Particular solutions in a convex pentagon

The vertices are A(0, 0), B(5, 0), C(6, 4), D(1, 5) and E(0, 3), anticlockwise. Enclose the lowest eigenvalues of the continuum −∇² with hard walls.

Bounds are rounded outwards (lower ones down, upper ones up), and the relative error ε is rounded up.

In polar coordinates about a corner, with θ = 0 on the next side and continuous across the polygon, write [ν] = J_ν(0.896r) sin νθ. If ν is a multiple of 180°/angle, this vanishes on both adjacent sides. The sum u of the terms below solves −∇²u = 0.896²u exactly, and is fitted to be small on the walls. Every fit starts from an accurate finite-element estimate of the level.

corner | angle | terms | r, θ at (2.5, 2.5) | value there
A | 90° | −1.31[2] − 0.92[4] | 3.536, 45.0° | −0.6350
B | 104.04° | 0.53[1.730] + 0.7[3.460] | 3.536, 59.0° | 0.1766
C | 87.27° | 1.13[2.062] + 0.94[4.125] | 3.808, 34.5° | 0.6026
D | 105.26° | 0.22[1.710] + 1.08[3.420] | 2.915, 57.5° | 0.0602
E | 153.43° | 0.99[1.173] + 0.54[2.346] − 2.67[3.519] − 0.09[4.693] | 2.550, 78.7° | 0.7929

side | u at its midpoint, corner by corner | proved bound on its size along the side
AB | −0.1680 + 0.2462 − 0.0822 = −0.0040 | 0.015
BC | −0.3311 − 0.4402 + 0.7741 = 0.0028 | 0.020
CD | 0.1619 + 0.3428 − 0.5207 = −0.0160 | 0.019
DE | −0.0455 − 0.2486 + 0.2996 = 0.0055 | 0.017
EA | −0.2364 + 0.0372 + 0.2041 = 0.0049 | 0.011

On the disc of radius 2.15 about (2.5, 2.5), the angular mean of u is 0.997 J₀(0.896r), whose square integrates to 0.997²π×2.15²(J₀² + J₁²), with J₀ = 0.266 and J₁ = 0.580 at the rim. So ‖u‖ ≥ 2.42. Then ε = (wall maximum)√area/‖u‖ ≤ 0.020√24.5/2.42 ≤ 0.041, and Moler–Payne puts a level between 0.896²/(1 ± ε), in [0.771, 0.838]. It is λ₁, since finite elements prove λ₂ ≥ 1.79. Longer sums, with the wavenumber refitted, give:

terms | relative error ε | lower | upper | time
16 | 0.017 | 0.790 | 0.818 | 80 ms
24 | 0.00037 | 0.80399 | 0.80459 | 0.2 s
32 | 2.5×10⁻⁶ | 0.8042884 | 0.8042925 | 0.3 s
40 | 3.7×10⁻⁷ | 0.80429014 | 0.80429074 | 0.2 s

With one corner left out and all 32 terms placed at the others, ε is 0.017 without E (ν = 1.173), 0.0033 without B (ν = 1.730), 0.0029 without D (ν = 1.710), 0.00031 without C (ν = 2.062) and 8.4×10⁻⁵ without A (ν = 2).

Higher levels are enclosed in the same way, and numbered by finite-element bounds on their neighbours.

level | the one before ≤ | the next ≥ | ε, 40 terms | enclosure
2 | 0.805 | 2.19 | 2.4×10⁻⁶ | 1.8148806 to 1.8148894
3 | 1.82 | 3.19 | 2.7×10⁻⁶ | 2.213893 to 2.213906
4 | 2.22 | 3.49 | 1.5×10⁻⁵ | 3.246032 to 3.246130